Ground-state conditions on ⟨Z⟩ for the mixed-field Ising antiferromagnet on the diamond lattice, g = 2, h = 5

Spins 1/2 with Pauli matrices X, Y, Z sit on the infinite diamond lattice. Its 3D cell has two sites (A1, A2), and A2(1,0,0) is A2 shifted by (1,0,0) cells. Each cell's four bonds are equivalent, with J = 1: A1–A2, A1–A2(1,0,0), A1–A2(0,1,0), A1–A2(0,0,−1).
H = Σ J ZᵢZⱼ − h Σ Xᵢ − g Σ Zᵢ counts each bond once, with g = 2 and h = 5. Bound m, the mean of ⟨Z⟩ over the sites, from both sides, for every periodic state that has the least energy per site, e.

Bounds and ranges are rounded outwards (lower ends down, upper ends up). Widths and percentages come from the printed numbers.

Let z be the mean of ⟨ZZ⟩ over the bonds, x that of ⟨X⟩ over the sites and m that of ⟨Z⟩ over the sites. Then e = 2z − 5x − 2m. A ground state is stationary, ⟨[H, O]⟩ = 0 for any local O. It is also stable, ⟨P†[H, P]⟩ ≥ 0, as no local operator P can lower its energy (Bratteli–Kishimoto–Robinson). Both conditions are linear in the state, so they survive averaging over symmetries.

Call A1 site 0 and its neighbours A2, A2(1,0,0), A2(0,1,0), A2(0,0,−1) sites 1 to 4. Then
  [H, Z₀]/2i = 5Y₀
  [H, Y₀]/2i = 2X₀ − 5Z₀ − X₀Z₁ − X₀Z₂ − X₀Z₃ − X₀Z₄
For P = aZ₀ + ibY₀, stability reads a²(5x) + 2ab(5) + b²(2m + 5x − 4z) ≥ 0 for all real a and b. In particular a = ±b gives 10x + 2m − 4z + 10 ≥ 0 and 10x + 2m − 4z − 10 ≥ 0.
Stationarity of Y₀Z₁, with equivalent strings merged, is
  −x + 2⟨X₀Z₁⟩ + 5⟨Y₀Y₁⟩ − 5z − 3⟨X₀Z₁Z₂⟩ = 0.

Any state bounds e from above. These repeat a unit along the given cell vectors, perhaps with commuting or disjoint gates on top, so that interval arithmetic can evaluate them on the infinite lattice.
optimized unit | repeated by | e ≤
two unentangled spins | (1,0,0) (0,1,0) (0,0,1) | −5.2207
two spins with 4 commuting gates exp(−iθSᶻSᶻ), one a bond, in local axes | (1,0,0) (0,1,0) (0,0,1) | −5.3067
one 16-site cluster | (2,−1,0) (1,0,2) (0,2,0) | −5.2760
one 14-site cluster joined by three 4-site and one 2-site gate | (2,−1,0) (1,0,2) (0,2,1) | −5.3054

The matrix ⟨P†Q⟩ over any list of operators is positive semidefinite in every state. A ground state averaged over symmetries keeps its energy, so entries can be equated under translations and 48 point operations, and many vanish or coincide by spin symmetries and time reversal. Optimizing over the remaining entries, or moments, is a semidefinite program, whose dual certificate is verified in interval arithmetic. The list is centred on A1, with 1 included, and reach is the sum of an operator's sites' distances from the centre, in bonds. This positivity uses X, Y, Z to reach 1 (15); H's own bond strings to reach 3 (16); other Pauli strings on bonds to reach 1 (32); products of spins two steps apart to reach 2 (162). Stability uses X, Y, Z to reach 2 (51); bond strings to reach 1 (36). The equations come from those short products O of two listed operators whose commutator needs no new moment. Each row minimizes and maximizes m, and also e where no trial energy is assumed.
row | constraints | moments | equations | m | width, of the possible 2 | e | seconds for m
1 | positivity, and e at most the unentangled state's | 297 | 0 | 0.070 to 0.343 | 14% | ≥ −5.3116 | 2
2 | positivity, and e at most the best trial state's | 297 | 0 | 0.175 to 0.239 | 3.2% | ≥ −5.3116 | 3
3 | positivity and stationarity, with no trial state | 297 | 15 | −0.673 to 0.240 | 46% | −5.3116 to 5.9740 | 2
4 | row 3, and stability for P on one site | 297 | 15 | 0.198 to 0.210 | 0.60% | −5.3116 to −5.2216 | 2
5 | row 3, and stability for sums of one-site operators | 342 | 27 | 0.207 to 0.209 | 0.10% | −5.3106 to −5.3049 | 2
6 | row 5, with bond strings in those sums | 430 | 51 | 0.207 to 0.208 | 0.050% | −5.3106 to −5.3094 | 3
7 | row 6 without stationarity | 430 | 0 | 0.207 to 0.209 | 0.10% | −5.3109 to −5.3093 | 3
8 | row 6, and e at most the best trial state's | 430 | 51 | 0.207 to 0.208 | 0.050% | ≥ −5.3106 | 3
9 | row 8 with longer lists | 1162 | 125 | 0.207 to 0.208 | 0.050% | ≥ −5.3101 | 16

Row 9 takes X, Y, Z to reach 3 (123); H's own bond strings to reach 5 (52) for positivity and X, Y, Z to reach 3 (123) for stability. The trial energy alone (row 2) leaves a window of 0.064, stability and stationarity alone (row 6) leave 0.001, and together (row 8) they leave 0.001. With no wavefunction at all, the conditions prove e ≤ −5.3094, which beats every trial state here.

The rows' certificates aren't printed. Row 9 gives the best lower bound on e, and row 6 the best upper one. So −5.3101 ≤ e ≤ −5.3094. Diagonalizing 16 sites with periods (2,−1,0) (1,0,2) (0,2,0) gives an uncertified −5.3129, which the lower bound rules out for the infinite lattice.
The result is 0.207 ≤ m ≤ 0.208, from row 6. The unentangled state has 0.219, which is ruled out, and the best trial state has 0.208. Row 8 also bounds other symmetry-averaged means:
mean | proved range
z | −0.050 to −0.046
x | 0.959 to 0.961
ZZ on A1–A1(1,0,0) (2 steps apart) | 0.054 to 0.061
ZZ on A1–A2(1,1,0) (3 steps apart) | 0.030 to 0.048
ZZ on A1–A2(−1,0,0) (3 steps apart) | 0.029 to 0.051
ZZ on A1–A1(1,1,1) (4 steps apart) | 0.014 to 0.076

At other fields, row 6 needs no trial state to give:
h | m | e | width of e's range, relative to its lower end
2 | 0.146 to 0.275 | −2.6511 to −2.5012 | 5.7%
3 | 0.229 to 0.252 | −3.4350 to −3.4166 | 0.54%
4 | 0.226 to 0.229 | −4.3587 to −4.3552 | 0.080%
6 | 0.189 to 0.190 | −6.2750 to −6.2744 | 0.0096%
7 | 0.174 to 0.175 | −7.2471 to −7.2468 | 0.0041%
9 | 0.149 to 0.150 | −9.2059 to −9.2056 | 0.0033%